Ground-state phase diagram of the Ising model on the chain

The infinite chain has a site at every integer x, and R is the distance between two sites. Each site has a spin σ = ±1, and H = Σ J σᵢσⱼ, counting each pair once, with couplings labelled by symmetry class.

class | R² | example | pairs per site
1 | 1 | 0 to 1 | 1
4 | 16 | −3 to 1 | 1
5 | 25 | −4 to 1 | 1

Bound the ground-state energy per site, E₀, for all real J₁, J₄ and J₅.

With spatial averages C = ⟨σᵢσⱼ⟩, the energy per site is E = J₁C₁ + J₄C₄ + J₅C₅. An inequality that holds in every state of a small cluster can be averaged over all the cluster's symmetry images. That makes it a linear constraint on these moments in any configuration, periodic or not. Below, a, b, c, … are the values on a cluster's sites, in order, and brackets give the classes of their pairs.

On the straight row a at −4, b at 0, c at 1 [bc in class 1; ab in 4; ac in 5], ⟨(a−b+c)²⟩ = 3 − 2C₁ − 2C₄ + 2C₅ ≥ 1, as the sum is odd, so L₁ = 1 − C₁ − C₄ + C₅ ≥ 0.
On the sites of L₁, (a+b−c)² ≥ 1 gives L₂ = 1 − C₁ + C₄ − C₅ ≥ 0.
On the sites of L₁, (b+c−a)² ≥ 1 gives L₃ = 1 + C₁ − C₄ − C₅ ≥ 0.
On the sites of L₁, (a+b+c)² ≥ 1 gives L₄ = 1 + C₁ + C₄ + C₅ ≥ 0.
On the straight row a at 3, b at 2, c at 1, d at 0, e at −1 [ab, bc, cd, de in 1; ea in 4], one of a = b, b = c, c = d, d = e, e ≠ a must fail. Their failure rates obey 4(1 − C₁)/2 + (1 + C₄)/2 ≥ 1, or L₅ = 3 − 4C₁ + C₄ ≥ 0.
On the straight row a at 1, b at 0, c at −1, d at 3, e at 2 [ab, bc, de, ea in 1; cd in 4], one of a ≠ b, b ≠ c, c ≠ d, d ≠ e, e ≠ a must fail. Their failure rates obey 4(1 + C₁)/2 + (1 + C₄)/2 ≥ 1, or L₆ = 3 + 4C₁ + C₄ ≥ 0.

These enclose a polytope with 6 vertices. As E is linear, its least value at a vertex bounds E₀ from below.

vertex | k with Lₖ = 0 | C₁ | C₄ | C₅ | E
I | 1, 2, 3, 5 | 1 | 1 | 1 | J₁ + J₄ + J₅
II | 1, 3, 4, 6 | −1 | 1 | −1 | J₄ − J₁ − J₅
III | 2, 3, 6 | −3/5 | −3/5 | 1 | (5J₅ − 3J₁ − 3J₄)/5
IV | 2, 4, 5 | 1/2 | −1 | −1/2 | (J₁ − 2J₄ − J₅)/2
V | 2, 4, 6 | −1/2 | −1 | 1/2 | (J₅ − J₁ − 2J₄)/2
VI | 1, 4, 5 | 3/5 | −3/5 | −1 | (3J₁ − 3J₄ − 5J₅)/5

Periodic structures realize these:
I: σ = +1 everywhere.
II: σ = −1 only where x ≡ 0 mod 2 (2-site cell).
III: σ = +1 only where x ≡ 0, 2 mod 5 (5-site cell).
IV: σ = −1 only where x ≡ 0, 1, 2, 3 mod 8 (8-site cell).
V: σ = −1 only where x ≡ 0, 1, 3, 6 mod 8 (8-site cell).
VI: σ = −1 only where x ≡ 0, 1, 2, 3, 4 mod 10 (10-site cell).

As all 6 are realized, the bound is always exact. A realized vertex is a ground state wherever no adjacent vertex (in brackets) is lower:
I: J₁ + J₅ ≤ 0 (II), J₁ + J₄ ≤ 0 (III), J₁ + 4J₄ + 3J₅ ≤ 0 (IV), J₁ + 4J₄ + 5J₅ ≤ 0 (VI).
II: J₁ + J₅ ≥ 0 (I), J₁ + 5J₅ ≥ 4J₄ (III), J₁ + 3J₅ ≥ 4J₄ (V), J₁ ≥ J₄ (VI).
III: J₁ + J₄ ≥ 0 (I), 4J₄ ≥ J₁ + 5J₅ (II), J₁ ≥ 4J₄ + 5J₅ (V).
IV: J₁ + 4J₄ + 3J₅ ≥ 0 (I), J₅ ≥ J₁ (V), J₁ + 4J₄ ≥ 5J₅ (VI).
V: 4J₄ ≥ J₁ + 3J₅ (II), 4J₄ + 5J₅ ≥ J₁ (III), J₁ ≥ J₅ (IV).
VI: J₁ + 4J₄ + 5J₅ ≥ 0 (I), J₄ ≥ J₁ (II), 5J₅ ≥ J₁ + 4J₄ (IV).

The last table starts from the box in which each moment has its own range, and admits the Lₖ by cluster size. It counts the region's vertices and those that a structure realizes. The searches whose results were kept took 0.4 s.

inequalities | vertices | realized | relative volume
none | 8 | 2 | 3.33
up to 3 sites | 4 | 2 | 1.11
up to 5 sites | 6 | 6 | 1.00